Completing the square for H₅⁴⁺ as a trigonal umbrella

Nucleus 1 (charge 1) is at (0,0,0); nuclei 2–4 (charge 1) are at height z = −1, 1.5 from the z axis, at azimuths 0°, 120° and 240°; nucleus 5 (charge 1) is at (0,0,2). They are held fixed. An electron in ℝ³, at distances r₁, …, r₅ from them, has H = −½Δ − 1/r₁ − … − 1/r₅ in atomic units. We bound its ground energy E from below by an inequality that holds point by point.

Bounds are rounded outwards (lower ones down, upper ones up). Gaps, and the percentages of them closed, come from the printed numbers.

For any real vector field F, ‖∇ψ + Fψ‖² ≥ 0 shows that E is at least the infimum of W = V + ½div F − ½|F|², V being H's potential. With unit vectors uᵢ pointing away from the nuclei, div uᵢ = 2/rᵢ. So F = u₁ + u₂ + u₃ + u₄ + u₅ cancels V exactly, but reaches |F| = 5 far away and proves only E ≥ −12.5.

The point group C₃v makes the sites within {2–4} equivalent. The distances are
site | to 1 | to 2 | to 3 | to 4 | to 5
1 | 0 | 1.80 | 1.80 | 1.80 | 2
2 | 1.80 | 0 | 2.60 | 2.60 | 3.35
5 | 2 | 3.35 | 3.35 | 3.35 | 0

Keep those cusps but let F = Σ fᵢuᵢ weaken with tᵢ = rᵢ/(rᵢ + 2). Then V + ½div F = Σ [(fᵢ − Zᵢ)/rᵢ + ½uᵢ·∇fᵢ], Zᵢ being the charges. Tuning the coefficients, and then searching among round ones nearby, gives
f₁ = 1 − 1.6t₁ + 0.6t₁² + 2.2t₁(t₂+t₃+t₄) + 0.1t₁t₅,
f₂ = 1 − 2.2t₂ − 2.5t₂² + 0.7t₂t₁ + 0.6t₂(t₃+t₄) + 1.1t₂t₅,
f₅ = 1 − 1.4t₅ − 2t₅² + 0.3t₅t₁ − 0.1t₅(t₂+t₃+t₄),
and the others by symmetry. Far away every t is 1, so Σ fᵢ = 6.7 + 3×(−0.7) + (−2.4) = 2.2 and W = −2.42. At some nearer points, in floating point, with W from the two rounded columns before it:
point | all tᵢ | all fᵢ | V + ½div F | ½F² | W
centroid | 0.09 0.46 0.46 0.46 0.52 | 1.14 0.01 0.01 0.01 −0.34 | −2.395 | 0.310 | −2.705
midway 1–2 | 0.31 0.31 0.51 0.51 0.57 | 1.48 0.52 −0.08 −0.08 −0.46 | −2.319 | 0.160 | −2.479
midway 1–5 | 0.33 0.56 0.56 0.56 0.33 | 1.77 −0.29 −0.29 −0.29 0.29 | −2.013 | 0.305 | −2.318
midway 2–3 | 0.38 0.39 0.39 0.53 0.61 | 1.61 0.33 0.33 −0.12 −0.60 | −2.182 | 0.498 | −2.680
midway 2–5 | 0.31 0.46 0.55 0.55 0.46 | 1.64 0.11 −0.25 −0.25 −0.08 | −1.915 | 0.781 | −2.696
At a nucleus W stays finite, but can depend on the direction of approach: −2.74 ± 0.05 at 1, −2.45 ± 0.27 at 2 and −2.57 ± 0.15 at 5. The lowest value that a search finds is −2.804, at the distances 1.1, 2.8, 1.8, 1.8, 2.1 from the nuclei. Points prove nothing between them, so interval arithmetic covers space, up to symmetry, with about 50000 boxes, and proves W ≥ −2.81 in all of them and beyond. Hence E ≥ −2.81.

W is concave in the coefficients, so tuning them is a convex problem. The proved floors below come from unrounded coefficients, tuned with a penalty on their size and a margin far away to spare boxes; the last column is the optimum without those, on sample points and uncertified. If ten million boxes give no proof, the penalty is raised, and the table counts only the last try. Gaps are measured from the top of −2.6541 ≤ E ≤ −2.6523, which 16 Sturmian shells give in 1.9 s.
terms in fᵢ | coefficients | E ≥ | gap/(−E) | boxes | time | optimum
tᵢ | 3 | −3.96 | 49% | 2000 | 0.6 s | −3.93
up to tᵢ² | 6 | −3.28 | 24% | 200000 | 0.5 s | −3.26
up to tᵢ⁴ | 12 | −2.97 | 12% | 30000 | 0.6 s | −2.96
up to tᵢ², tᵢtⱼ | 13 | −2.731 | 3.0% | 2000000 | 6.6 s | −2.729
up to tᵢ³, tᵢtⱼ | 16 | −2.731 | 3.0% | 2000000 | 5.6 s | −2.725
up to tᵢ⁴, tᵢtⱼ, tᵢ²tⱼ, tᵢtⱼ² | 33 | −2.672 | 0.74% | 3000000 | 10 s | −2.663
Row 5's own tuning proved only −2.732, so it shows the floor of an earlier field in its family.

From the optimum −3.26, two more powers of tᵢ close 49% of the gap, and the products tᵢtⱼ instead close 87%. Leaving out one product and its symmetric partners lowers the optimum −2.729 to −2.817 for t₁t₂ (1.80 apart), −2.776 for t₁t₅ (2 apart), −2.758 for t₂t₃ (2.60 apart) and −2.752 for t₂t₅ (3.35 apart).